Moment hierarchy for a compass-type model on a partly bond-decorated square-octagon lattice, K = (−1, −1, −1)

Spins 1/2 with Pauli matrices σ = (X, Y, Z) sit on the infinite square-octagon lattice with an extra site on each bond of one kind. Its 2D cell has six sites (A1 to A4, B1, B2), and B1(1,0) is B1 shifted by (1,0) cells. Each cell's eight bonds form three symmetry classes:
class 1, K₁ = −1: x-bonds A1–A3, A2–A4 (original bonds, making dimers)
class 2, K₂ = −1: y-bond A1–A2; z-bond A3–A4 (original bonds, making dimers)
class 3, K₃ = −1: y-bonds A3–B1(1,0), A4–B2; z-bonds A1–B2(0,−1), A2–B1 (making three-site paths)
H = Σ K σᵞᵢσᵞⱼ counts each bond once. Here γ is the bond's own axis. Bound the ground-state energy per site, e.

Bounds and proved ranges are rounded outwards (lower ends down, upper ends up), and a tiny safety margin can shift even round values. Gaps and percentages come from the printed numbers.

Let k₁, k₂, k₃ be the means of ⟨σᵞσᵞ⟩ over each class. Then e = −(1/3)k₁ − (1/3)k₂ − (2/3)k₃. A symmetry that permutes the bonds' axes permutes X, Y and Z with them, by a rotation that includes time reversal if the permutation is odd. Squares give a first bound. Products are symmetrized, so that anticommuting strings cancel, and a string outside H is bounded by ±1.
Call A1 site 0 and A3, A2, B2(0,−1) sites 1 to 3, with T₁ = X₀X₁, T₂ = Y₀Y₂ and T₃ = Z₀Z₃. For V = −1.4 + 0.7 T₁ + 0.7 T₂ + T₃,
  0 ≤ V² = 1.96 − 1.96 T₁ − 1.96 T₂ − 2.8 T₃ + 0.49 T₁² + 0.98 T₁T₂ + 1.4 T₁T₃ + 0.49 T₂² + 1.4 T₂T₃ + T₃².
On average T₁ = k₁, T₂ = k₂, T₃ = k₃, T₁² = 1, T₁T₂ = 0, T₁T₃ = 0, T₂² = 1, T₂T₃ = 0 and T₃² = 1, so −1.96 k₁ − 1.96 k₂ − 2.8 k₃ ≥ −3.94.
Call B1 site 0 and A3(−1,0), A2 sites 1 to 2, with T₁ = Y₀Y₁+Z₀Z₂. For V = −1.4 + T₁,
  0 ≤ V² = 1.96 − 2.8 T₁ + T₁².
On average T₁ = 2k₃ and T₁² = 2, so −5.6 k₃ ≥ −3.96.
Multiplying by 0.1701 and 0.03401 and adding gives e ≥ −0.80488 + R, with the remainder R = 0.00007 k₁ + 0.00007 k₂ + 0.00007 k₃ (rounded away from zero). Since k₁ ≥ −1, k₂ ≥ −1 and k₃ ≥ −1, R ≥ −0.00021. So e ≥ −0.8051.

Any state bounds e from above. These repeat a unit along the given cell vectors, perhaps with commuting or disjoint gates on top, so that interval arithmetic can evaluate them on the infinite lattice.
optimized unit | repeated by | e ≤
six unentangled spins | (1,0) (0,1) | −0.5 + 10⁻⁶
six spins with 8 commuting gates exp(−iθSᶻSᶻ), one a bond, in local axes | (1,0) (0,1) | −0.6885
one 12-site cluster | (1,1) (1,−1) | −0.7223
one 16-site and one 8-site cluster joined by four 4-site gates | (2,2) (1,−1) | −0.7265

The matrix ⟨P†Q⟩ over any list of operators is positive semidefinite in every state. A ground state averaged over symmetries keeps its energy, so entries can be equated under translations and 4 point operations, and many vanish or coincide by spin symmetries and time reversal. Optimizing over the remaining entries, or moments, is a semidefinite program, whose dual certificate is verified in interval arithmetic. Lists are centred on A1 and B1, with 1 included, and reach is the sum of an operator's sites' distances from the centre, in bonds. For example, with A1, A3, A2, B2(0,−1) as sites 0 to 3, the matrix's real part includes
P \ Q | X₀ | X₁ | iY₀Z₃ | iZ₀Y₂
X₀ | 1 | k₁ | −k₃ | k₂
X₁ | k₁ | 1 | 0 | 0
iY₀Z₃ | −k₃ | 0 | 1 | 0
iZ₀Y₂ | k₂ | 0 | 0 | 1

rung | operators added (how many at each centre) | moments | e ≥ | relative gap to −0.7265 | uncertified k₁, k₂, k₃ | seconds
1 | X, Y, Z to reach 1 (12+9); H's own bond strings to reach 1 (3+2) | 3 | −0.8048 | 11% | 0.50, 0.50, 0.71 | <0.1
2 | X, Y, Z to reach 8 (219+213); H's own bond strings to reach 15 (86+84) | 375 | −0.8048 | 11% | 0.50, 0.50, 0.71 | 0.4
3 | other Pauli strings on bonds to reach 15 (688+672) | 384 | −0.8048 | 11% | 0.50, 0.50, 0.71 | 0.4
4 | products of spins two steps apart to reach 14 (1008+1017) | 395 | −0.8048 | 11% | 0.50, 0.50, 0.71 | 0.4
5 | three-spin products to reach 22 (3564+3483) | 1381 | −0.7502 | 3.3% | 0.51, 0.51, 0.61 | 6
6 | three-spin products to reach 23 (3726+3591) | 1422 | −0.7502 | 3.3% | 0.51, 0.51, 0.61 | 6
Three-spin products live on connected triples.

Starting from rung 5's −0.7502, each group of operators is either dropped or extended by one shell:
operators | e ≥ if dropped | next reach (how many) | moments | e ≥ if extended
X, Y, Z | −0.7502 | not run | – | –
H's own bond strings | −0.7628 | not run | – | –
other Pauli strings on bonds | −0.7502 | not run | – | –
products of spins two steps apart | −0.7502 | not run | – | –
three-spin products | −0.8048 | 23 (3726+3591) | 1422 | −0.7502
Dropping three-spin products costs most, 0.0546 or 230% of that rung's gap.

Rung 5 raises the −0.8051 worked out above to −0.7502, with a separate certificate that isn't printed. So −0.7502 ≤ e ≤ −0.7265, which is 0.2265 to 0.2502 below the unentangled state's −0.5. Diagonalizing 12 sites with periods (1,1) (1,−1) gives an uncertified −0.7627, which the lower bound rules out for the infinite lattice. Minimizing and maximizing a mean under rung 5 and e ≤ −0.7265 bounds it too.
symmetry-averaged mean | rung 6, uncertified | best trial state | proved range
k₁ | 0.513 | 0.511 | 0.286 to 0.706
k₂ | 0.513 | 0.502 | 0.286 to 0.706
k₃ | 0.612 | 0.584 | 0.483 to 0.693

At other values of K₂, rung 5 and a state with commuting gates, its repeating unit and angles chosen afresh for each row, give these bounds, beside the rung's uncertified means:
K₂ | e ≥ | e ≤ | relative gap | k₁ | k₂ | k₃
−1.75 | −0.9031 | −0.8410 | 7.4% | 0.41 | 0.69 | 0.54
−1.5 | −0.8473 | −0.7850 | 7.9% | 0.44 | 0.64 | 0.57
−1.25 | −0.7961 | −0.7339 | 8.5% | 0.48 | 0.58 | 0.59
−0.75 | −0.7109 | −0.6607 | 7.6% | 0.55 | 0.43 | 0.63
−0.5 | −0.6793 | −0.6408 | 6.0% | 0.59 | 0.33 | 0.64
0 | −0.6467 | −0.6249 | 3.5% | 0.65 | 0.00 | 0.65